A moment hierarchy for spins 1/2 on a wheel of 16 with spokes to alternate sites

All 17 sites have spin s = 1/2. H = Σ J Sᵢ·Sⱼ over 24 bonds:
J = 4 on 1–17, 3–17, 5–17, 7–17, 9–17, 11–17, 13–17, 15–17
J = 3 on 1–2, 1–16, 2–3, 3–4, 4–5, 5–6, 6–7, 7–8, 8–9, 9–10, 10–11, 11–12, 12–13, 13–14, 14–15, 15–16
It has 131,072 states and 16 site symmetries. Enclose its ground-state energy E₀.

Bounds are rounded outwards (lower ones down, upper ones up). Gaps and percentages come from the printed bounds.

Luttinger–Tisza. As a matrix, J + diag(μ) ⪰ 0 for μ = 10 on {1,3,5,7,9,11,13,15}, 6 on {2,4,6,8,10,12,14,16} and 32 on {17}. Then H + ½Σ μSᵢ² is a sum of squares, and E₀ ≥ −½Σ μ s(s+1) = −½(8×10×0.75 + 8×6×0.75 + 32×0.75) ≥ −60.000. With s² instead, unentangled states have ⟨H⟩ ≥ −20.000.

Or split H into solvable pieces and their symmetry images, and add up the minima. S(A) sums the spins on the sites A:
  S₁₇·S(1,3,5,7,9,11,13,15) ≥ −(1/2)×(4 + 1) = −2.5
  3 S₁·S(2,16,17) ≥ −3×(1/2)×(3/2 + 1) = −3.75 [8 images]
Pairs in several pieces get their full J: 3 + 1 = 4 on 1–17 (and pairs equivalent by symmetry). So E₀ ≥ −2.5 − 8×3.75 = −32.5. Luttinger–Tisza's optimum would make S₁₇·S(1,3,5,7,9,11,13,15) ≈ −6.0, below its minimum.

Singlets on 1–2, 3–4, 5–6, 7–8, 9–10, 11–12, 13–14, 15–17 give E₀ ≤ −7×2.25 − 3 = −18.75.

Matrix-product states of spin 1/2 keeping 10, 30 and 100 multiplets (1 s) certify E₀ ≤ −29.272, −29.300 and −29.300. From below, minimize ⟨H⟩ over moments that obey ⟨O†O⟩ ≥ 0 for O in a growing span of operators, and two commutator conditions that any ground state meets. Quadratics are Sᵢ·Sⱼ, Sᵢ×Sⱼ and the symmetric traceless tensors SᵢᵃSⱼᵇ. Gaps are relative to the best trial energy, −29.300:
  the identity and the 17 spins, which is Luttinger–Tisza with the best μ (14 moments, <0.1 s): E₀ ≥ −60.000, gap 105%
  + quadratics on the 24 bonds (64 moments, <0.1 s): E₀ ≥ −30.621, gap 4.5%
  + quadratics on 68 pairs within distance 2 (280 moments, 0.2 s): E₀ ≥ −30.046, gap 2.5%
  + quadratics on all 136 pairs (508 moments, 0.7 s): E₀ ≥ −29.705, gap 1.4%
  + ⟨[H, Sᵢ·Sⱼ×Sₖ]⟩ = 0 (508 moments, 0.7 s): E₀ ≥ −29.603, gap 1.0%
  + ⟨[O†, [H, O]]⟩ ≥ 0 (508 moments, 2 s): E₀ ≥ −29.538, gap 0.81%
  + Sᵢ(Sⱼ·Sₖ) and Sᵢ·Sⱼ×Sₖ on connected sites (1051 moments, 3 s): E₀ ≥ −29.383, gap 0.28%
So −1.7285 ≤ E₀/17 ≤ −1.7235. Entanglement gains at least −20 + 29.3 = 9.3, and the enclosure's width, 0.083, is 0.89% of that.

The quadratics gain 30.295 in reaching −29.705. That bound falls to −29.964 (under 1% of the gain lost) without Sᵢ·Sⱼ, falls to −29.805 (under 1% of the gain lost) without Sᵢ×Sⱼ and falls to −29.731 (under 1% of the gain lost) without the tensors.

Uncertified mean ⟨Sᵢ·Sⱼ⟩ in the last relaxation (trial state in brackets), for 84 of the 136 pairs:
  distance 1: −0.429 (−0.427) on 16 pairs like 1–2, −0.275 (−0.274) on 8 pairs like 1–17
  distance 2: 0.207 (0.207) on 8 pairs like 1–3, 0.162 (0.161) on 8 pairs like 1–5, 0.152 (0.152) on 8 pairs like 1–7, 0.149 (0.151) on 4 pairs like 1–9, 0.207 (0.207) on 8 pairs like 2–4
  distance 3: −0.189 (−0.189) on 16 pairs like 1–4
  distance 4: 0.160 (0.161) on 8 pairs like 2–6
The pieces' gap of 11% arises as the trial state's unrounded correlations give S₁₇·S(1,3,5,7,9,11,13,15) ≈ −2.20 against −2.5 and 3 S₁·S(2,16,17) ≈ −3.39 against −3.75.

With ⟨H⟩ at most the trial energy, quadratics and commutators certify that in any ground state ⟨Sᵢ·Sⱼ⟩, averaged over the 8 pairs like 1–17, is in [−0.285, −0.263], below the unentangled limit −0.25. Likewise S(S+1) ≤ 1.6, so the total spin is 1/2. As no loop is frustrated, Lieb–Mattis agrees.